Delsarte–Yudin bounds for 41 pure states on ℂP³ with the exponential repulsion exp(−5r)

N = 41 pure states of a system with 4 levels act as classical particles. Unit vectors x and y have the distance r = √(1 − |⟨x,y⟩|²). The energy E sums exp(−5r) over all 820 pairs, and E₀ is its minimum.

Bounds are rounded outwards (lower ones down, upper ones up). Gaps come from the printed bounds, and shares of the gap are rounded so that they add up.

Write exp(−5r) as f(t), with t = |⟨x,y⟩|². The zonal polynomials of ℂP³ are P₁ = (4t − 1)/3, P₂ = (15t² − 10t + 1)/6, P₃ = (56t³ − 63t² + 18t − 1)/10, P₄ = (210t⁴ − 336t³ + 168t² − 28t + 1)/15, … By the addition theorem, each structure factor S_k = 1 + (2/41) Σ_pairs P_k(t) is a sum of squares. For h = Σ c_k P_k,
E = 840.5 c₀ − 20.5 h(1) + Σ_pairs (f − h) + 20.5 Σ_(k≥1) c_k S_k,
so E₀ ≥ 840.5 c₀ − 20.5 h(1) if h ≤ f and c₁, c₂, … ≥ 0.

Where should h touch f? The uniform moments are ⟨t^j⟩ = 1/4, 1/10, 1/20, 1/35, … If S₁ to S_m vanished, a particle's 40 partners would have Σ t^j = 41⟨t^j⟩ − 1 = 37/4, 31/10, 21/20, 6/35, … up to j = m. Rule m, the Gauss or Radau quadrature for these sums, puts w partners at each root t of a polynomial. As f's derivatives are nonnegative, its Hermite interpolant there is an h ≤ f. Each has c_k ≥ 0, and proves E₀ ≥ 20.5 Σ w f. The last column is the rule's own 1 + Σ w P_(m+1)(t), which no real configuration can make negative. All entries are calculated from the unrounded t and w.
m | polynomial | t (w) | f(t) | lower bound | S_(m+1)
1 | 160t − 37 | 0.231 (40) | 0.01248 | 10.23 | −2.4
2 | t(185t − 62) | 0 (12.4), 0.335 (27.6) | 0.006738, 0.01696 | 11.3083 | −0.062
3 | 375t² − 130t + 1 | 0.008 (13), 0.339 (27) | 0.006872, 0.01715 | 11.3243 | 2.6
At m = 4, the rule has a root outside (0, 1). Rule 3 has S₅ = 0.17, S₆ = 1.0, S₇ = 1.1, S₈ = 1.1, S₉ = 0.75, and nothing negative up to k = 16, so by duality those degrees add nothing.

For an explicit h of degree 3, round the nodes to 0.01, 0.01, 0.34, 0.34 (doubled where h is tangent). Calculated unrounded and shown to 7 decimals, f's divided differences are
order 0: 0.006909, 0.006909, 0.0172142, 0.0172142
order 1: 0.0173594, 0.0312281, 0.0529731
order 2: 0.0420264, 0.065894
order 3: 0.0723262
h = 0.006909 + 0.0173594(t − 0.01) + 0.0420264(t − 0.01)² + 0.0723262(t − 0.01)²(t − 0.34)
= 0.0067371 + 0.0170179t + 0.0159889t² + 0.0723262t³
= 0.0162068 + 0.0440056 P₁ + 0.0389423 P₂ + 0.0129154 P₃.
Here f − h = (t − 0.01)²(t − 0.34)² f⁽⁴⁾(ξ)/24 ≥ 0, h(1) = 0.1120701 and E₀ ≥ 11.324.

The best of 1000 numerical descents has, numerically, 7 kinds of site, with t from 0 to 0.567. Its verified energy gives 11.3243 ≤ E₀ ≤ 11.3476. Random positions average 14.511, so the correlation energy (the amount that the upper bound saves) is 3.163. Relative to the correlation energy, the gap is 35% at degree 1, 1.2% at 2 and 0.74% at 3.

Of the remaining gap of 0.0233, Σ (f − h) supplies 47.6% (all shares are uncertified, and from unrounded values). Here the trial's pairs are assigned to the relaxed optimum's nearest shell in t:
r | partners, relaxed | partners, trial | share of gap
0.813 | 27.0 | 27.41 | 45.6%
0.996 | 13.0 | 12.59 | 2.0%
The S_k supply 52.4%. Forbidding P_k at degree 3 adds the last column to the relative gap. A 0 means zero within the solvers' tolerance.
k | c_k | relaxed S_k | trial S_k | share of gap | loss
1 | 0.0439 | 0 | 5.3×10⁻⁵ | 0.2% | 160%
2 | 0.0388 | 0 | 0.0065 | 22.5% | 35%
3 | 0.0128 | 0 | 0.026 | 29.7% | 0.51%

No slack term can exceed the gap, so a ground state has every r ≥ 0.49 (by interval bounds on the last f − h; the trial's least is 0.658) and S₁ ≤ 0.0233/(20.5c₁) ≤ 0.026.